Contact forces on a line: energy bounds for AAAABC with masses 1 : 3 : 1

Particles on a continuous line, at zero total momentum, have H = Σpᵢ²/2mᵢ − Σgᵢⱼ δ(xᵢ − xⱼ), with ħ = 1, masses m_A = 1, m_B = 3 and m_C = 1, and couplings g_AA = 3, g_AB = 1, g_AC = 2 and g_BC = 4. Like particles are bosons. Bound the bottom E of the spectrum of AAAABC, and test its stability.

Bounds given as decimals are rounded outwards (lower ones down, upper ones up), and decimal values of ε down. Percentages come from the printed numbers.

Pairs. If the kinetic energy is shared out as Σaᵢⱼpᵢⱼ², with pᵢⱼ conjugate to xᵢ − xⱼ, each attractive pair contributes at least −g²/4a. With μ the reduced mass, the naive a = 1/(10μ) drops the pairs' overall motion, and Hall and Post's a = (mᵢ + mⱼ)/(2μΣm) does not. Their optimized version also mixes spectators' momenta into each pᵢⱼ (particles are numbered alphabetically). Percentages are gaps to the best upper bound, relative to its size.
The attractive pairs AA, AB, AC and BC get a = (1/5, 2/15, 1/5, 2/15) and E ≥ 6 × (−45/4) + 4 × (−15/8) + 4 × (−5) − 30 = −125 (140%), or a = (1/4, 1/3, 1/4, 1/3) and E ≥ 6 × (−9) + 4 × (−3/4) + 4 × (−4) − 12 = −85 (63%). With p₁₂ = (p₁ − p₂)/2, p₁₅ = (p₁ − p₅)/2 − (1/16)(p₂ + p₃ + p₄) − (3/16)p₆, p₁₆ = (p₁ − p₆)/2 + (1/74)(p₂ + p₃ + p₄) − (7/74)p₅ and p₅₆ = (p₅ − p₆)/2 + (1/10)(p₁ + p₂ + p₃ + p₄), the shares can be a = (0.3979, 0.1229, 0.2669, 0.4431), rounded down, and E ≥ −66.08 (27%).

Orderings. Cut space into the orderings of the particles, and split each contact's g into shares y and y′ for the two orderings that meet there. In one ordering, give the particles numbers u that step up by y from left to right. Completing the squares |∂ᵢΨ + 2mᵢuᵢΨ|², with Σmu shifted to 0, absorbs those shares and leaves the energy ε = −2[Σmu² − (Σmu)²/Σm], so E ≥ min ε. One choice is y = g/2. Another is Barta's, 2mᵢuᵢ = −∂ᵢ ln ψ for ψ = exp(−Σκᵢⱼ|xᵢ − xⱼ|) with κ = μg, and then ε is ψ's local energy. Mirror images are counted together.
Here κ = 3/2 (AA), 3/4 (AB), 1 (AC) and 3 (BC).
ordering | ε for y = g/2 | 2mu from ψ | its ε
AAAABC | −283/4 | −25/4, −13/4, −1/4, 11/4, 0, 7 | −425/8
AAAACB | −475/4 | −25/4, −13/4, −1/4, 11/4, 1, 6 | −281/8
AAABAC | −34 | −25/4, −13/4, −1/4, −3/2, 17/4, 7 | −235/4
AAABCA | −235/4 | −25/4, −13/4, −1/4, −3/2, 5, 25/4 | −229/4
AAACAB | −61 | −25/4, −13/4, −1/4, −1, 19/4, 6 | −341/8
AAACBA | −331/4 | −25/4, −13/4, −1/4, −1, 9/2, 25/4 | −193/4
AABAAC | −131/4 | −25/4, −13/4, −3, 5/4, 17/4, 7 | −485/8
AABACA | −25 | −25/4, −13/4, −3, 5/4, 5, 25/4 | −473/8
AABCAA | −251/4 | −25/4, −13/4, −3, 3, 13/4, 25/4 | −445/8
AACAAB | −251/4 | −25/4, −13/4, −3, 7/4, 19/4, 6 | −385/8
AACABA | −34 | −25/4, −13/4, −3, 7/4, 9/2, 25/4 | −215/4
ABAAAC | −49 | −25/4, −9/2, −7/4, 5/4, 17/4, 7 | −235/4
ABAACA | −155/4 | −25/4, −9/2, −7/4, 5/4, 5, 25/4 | −229/4
ACAAAB | −70 | −25/4, −5, −5/4, 7/4, 19/4, 6 | −413/8
BAAAAC | −331/4 | −6, −19/4, −7/4, 5/4, 17/4, 7 | −425/8
Halving is limited by AAAACB, where u = (0, 3/2, 3, 9/2, 11/2, 15/2) and E ≥ −2[461/2 − 37²/8] = −475/4 (128%). Barta's choice is limited by AABAAC, and gives E ≥ −485/8 (16%).

Best shares. Maximizing min ε, with y + y′ ≥ g at each contact, is a convex problem, whose solution is rounded here. The last column compares its multipliers with the orderings' probabilities in the best one-term trial state, each rounded so that they add up to 1.
ordering | y | ε | probability
AAAABC | 1.5, 1.5, 1.5, −0.848, 2.846 | −52.52 | 0.094 / 0.100
AAAACB | 1.5, 1.5, 1.5, −0.469, 1.154 | −52.52 | 0.062 / 0.088
AAABAC | 1.5, 1.5, 0.103, 1.848, 1.414 | −52.51 | 0.079 / 0.077
AAABCA | 1.5, 1.5, 0.01, 2.431, 0.586 | −52.50 | 0.088 / 0.082
AAACAB | 1.5, 1.5, 0.126, 2.469, −0.774 | −52.51 | 0.053 / 0.067
AAACBA | 1.5, 1.5, −0.175, 1.569, 1.774 | −52.51 | 0.076 / 0.082
AABAAC | 1.5, 1.05, 0.897, 1.5, 1.28 | −52.52 | 0.068 / 0.059
AABACA | 1.5, 0.959, 0.99, 1.808, 0.72 | −52.53 | 0.073 / 0.063
AABCAA | 1.5, 0.886, 2, 0.192, 1.5 | −52.51 | 0.083 / 0.071
AACAAB | 1.5, 0.613, 1.874, 1.5, −0.831 | −52.52 | 0.048 / 0.052
AACABA | 1.5, 0.381, 2.175, 0.114, 1.831 | −52.52 | 0.066 / 0.063
ABAAAC | 1.987, −0.05, 1.5, 1.5, 1.137 | −52.52 | 0.058 / 0.052
ABAACA | 1.898, 0.041, 1.5, 1.619, 0.863 | −52.51 | 0.061 / 0.055
ACAAAB | 1.047, 1.387, 1.5, 1.5, −0.898 | −52.51 | 0.045 / 0.046
BAAAAC | −0.987, 1.5, 1.5, 1.5, 0.953 | −52.51 | 0.046 / 0.043
So E ≥ −52.53, and with six decimals in y, E ≥ −52.51 (0.65%, 0.1 s).

Upper bounds. The state exp(−Σ c × gap between neighbours) is continuous if each rate c depends only on the two groups that the gap separates, and an ordering then has weight Π1/c, as does its mirror image.
Barta's ψ has c = 25/4 (A|AAABC), 6 (B|AAAAC), 7 (C|AAAAB), 19/2 (AA|AABC), 43/4 (AB|AAAC), 45/4 (AC|AAAB), 7 (BC|AAAA), 39/4 (AAA|ABC) and 25/2 (AAB|AAC), and the weighted mean of its ε gives E ≤ −51.40. Rates (6.2, 7.5, 6.6, 9.7, 11, 11, 8.4, 10, 13) give −51.78, and a sum of six such terms gives −52.17 (12 s).

Result. The same method bounds the fragments, whose energies are the break-up thresholds. For the whole cluster, −52.51 ≤ E ≤ −52.17. The thresholds obey E(AAAAC) ≥ −34.28, E(AAABC) ≥ −29.76, E(AAAA) + E(BC) ≥ −28.50 and E(AAAAB) ≥ −28.42, and the rest are no lower than the last, so AAAABC is stable by at least 17.